Sturmian bounds for H₈⁷⁺ as a piece of the simple cubic lattice

Nuclei 1–8, each of charge 1, are fixed at (0,1,0), (0,1,1), (1,0,0), (1,0,1), (1,1,1), (1,2,1), (2,1,1) and (2,2,1), in units of 2. An electron in ℝ³, at distances r₁, …, r₈ from them, has H = −½Δ − 1/r₁ − … − 1/r₈ in atomic units. We enclose its ground energy E.

Bounds are rounded outwards (lower ones down, upper ones up), and the ratios Mv/v up for E's lower bound and down for its upper one. Gaps and percentages of −E come from the printed bounds.

The point group Cs makes the sites within {1,3}, {2,4} and {6,7} equivalent. The table gives the distances Rᵢⱼ, the potential of the other charges Zⱼ, and ⟨H⟩ (rounded up) in each nucleus's own 1s orbital. Distances, overlaps and matrices are shown rounded, but used unrounded.
site | to 1 | to 2 | to 3 | to 4 | to 5 | to 6 | to 7 | to 8 | Σ Zⱼ/Rᵢⱼ | 1s energy
1 | 0 | 2 | 2.83 | 3.46 | 2.83 | 3.46 | 4.47 | 4.90 | 2.21 | −2.67
2 | 2 | 0 | 3.46 | 2.83 | 2 | 2.83 | 4 | 4.47 | 2.47 | −2.90
5 | 2.83 | 2 | 2.83 | 2 | 0 | 2 | 2 | 2.83 | 3.06 | −3.43
6 | 3.46 | 2.83 | 4.47 | 4 | 2 | 0 | 2.83 | 2 | 2.47 | −2.90
8 | 4.90 | 4.47 | 4.90 | 4.47 | 2.83 | 2 | 2 | 0 | 2.21 | −2.64
Site 5 gives E ≤ −3.43, and merging all 8 units of charge gives E ≥ −32.

In the inner product of −½Δ + k²/2, k/rᵢ = Σₙ Pᵢₙ/n, where Pᵢₙ projects on the n² Sturmians of shell n about site i (hydrogen orbitals, all with exponent k). So H ≥ −k²/2 exactly when K = Σ ZᵢPᵢₙ/n is at most k (Birman–Schwinger). Past shell N, replacing 1/n by 1/(N+1) raises K and gives a lower bound on E, while replacing it by 0 gives an upper bound. As Σₙ Pᵢₙ = 1, either leaves a finite matrix.

For N = 1, K ≤ 4 + ½Σ ZᵢPᵢ₁, and that sum's nonzero eigenvalues are those of Mᵢⱼ = S(Rᵢⱼ)Zⱼ, with the overlap S(R) = (1+kR)e^(−kR). For a positive v, the top one lies between the least and greatest (Mv)ᵢ/vᵢ (Collatz–Wielandt). At k = 4.6, S(2) = 0.0010 and the rest are under 0.0005. With v = 1 the greatest ratio is 1.005. So K ≤ 4 + 1.005/2 ≤ 4.6, and E ≥ −10.58.
For the upper bound, K ≥ Σ ZᵢPᵢ₁. At k = 1.55, S(2) = 0.185, S(2.83) = 0.067, S(3.46) = 0.030, S(4) = 0.015, S(4.47) = 0.0077 and S(4.90) = 0.0043. Here are M, with its columns summed over equivalent sites, and a v:
M | 1,3 | 2,4 | 5 | 6,7 | 8 | v | Mv/v
1 | 1.067 | 0.214 | 0.067 | 0.037 | 0.004 | 4 | 1.601
2 | 0.214 | 1.067 | 0.185 | 0.082 | 0.008 | 6 | 1.575
5 | 0.134 | 0.369 | 1 | 0.369 | 0.067 | 9 | 1.589
6 | 0.037 | 0.082 | 0.185 | 1.067 | 0.185 | 6 | 1.604
8 | 0.009 | 0.015 | 0.067 | 0.369 | 1 | 5 | 1.589
So K reaches 1.575 ≥ 1.55, and E ≤ −1.20125.

More shells, with k tuned, give these bounds in interval arithmetic. Only functions invariant under Cs are needed, as the ground state is positive.
N | functions | tail 8/(N+1) | lower | upper | gap/(−E) | time
1 | 5 | 4 | −10.2 | −1.2 | 253% | 30 ms
2 | 23 | 8/3 | −5.62 | −1.86 | 105% | 20 ms
3 | 62 | 2 | −4.13 | −2.51 | 45% | 30 ms
4 | 130 | 8/5 | −3.73 | −3.03 | 20% | 40 ms
6 | 385 | 8/7 | −3.597 | −3.509 | 2.5% | 0.1 s
8 | 852 | 8/9 | −3.582 | −3.556 | 0.73% | 0.7 s
10 | 1595 | 8/11 | −3.578 | −3.564 | 0.39% | 3.0 s
From N = 6 to 10 the gap falls like N^−3.6. The upper bound passes site 5's −3.43 by N = 6. An uncertified Ritz calculation in 380 Gaussians gives −3.572.

A cut only misprices the weight beyond it. Here, uncertified, are the N = 10 trial state's weights ⟨Pᵢₙ⟩ in percent, the Gaussians' ⟨1/rᵢ⟩ = −∂E/∂Zᵢ, and the same derivative of the N = 2 lower bound.
site | n=1 | 2 | 3 | 4 | 5 | 6 | 7 | n>7 | ⟨1/rᵢ⟩ | at N=2
1 | 0.9 | 4.1 | 13.3 | 26.7 | 30.0 | 17.0 | 4.5 | 3.5 | 0.375 | 1.13
2 | 4.8 | 13.4 | 27.2 | 31.2 | 16.9 | 3.9 | 0.9 | 1.7 | 0.515 | 1.29
5 | 41.2 | 36.8 | 16.1 | 4.2 | 1.1 | 0.2 | 0.1 | 0.3 | 1.05 | 1.88
6 | 4.6 | 12.9 | 26.7 | 31.6 | 17.5 | 4.1 | 0.8 | 1.8 | 0.510 | 1.40
8 | 1.0 | 4.0 | 12.4 | 23.7 | 27.2 | 19.3 | 8.1 | 4.3 | 0.366 | 1.30
So ⟨−½Δ⟩ ≈ −3.572 + 2×0.375 + 2×0.515 + 1.05 + 2×0.510 + 0.366 ≈ 0.64. Cutting only some sites from 8 shells to 2 drops the lower bound from −3.582 to −4.026 for {1,3} (12% of −E), −3.859 for {6,7} (7.8%), −3.858 for {2,4} (7.7%), −3.794 for {8} (5.9%) and −3.597 for {5} (0.42%).

Multiplying every length by t, at N = 8, with the nuclear repulsion U ≥ 9.785/t:
t | E | gap/(−E) | E + U at least
0.25 | [−10.3541, −10.3458] | 0.080% | 28.7
0.5 | [−6.232, −6.219] | 0.21% | 13.3
0.75 | [−4.522, −4.503] | 0.42% | 8.52
1 | [−3.582, −3.556] | 0.73% | 6.20
1.25 | [−2.990, −2.953] | 1.3% | 4.83
1.5 | [−2.586, −2.534] | 2.1% | 3.93
2 | [−2.09, −1.97] | 6.1% | 2.80
E rises with t (Lieb–Simon), so each row's lower bound holds out to the next, starting from −32 at t = 0. That keeps E + U above hydrogen's −0.5 for all t ≤ 2.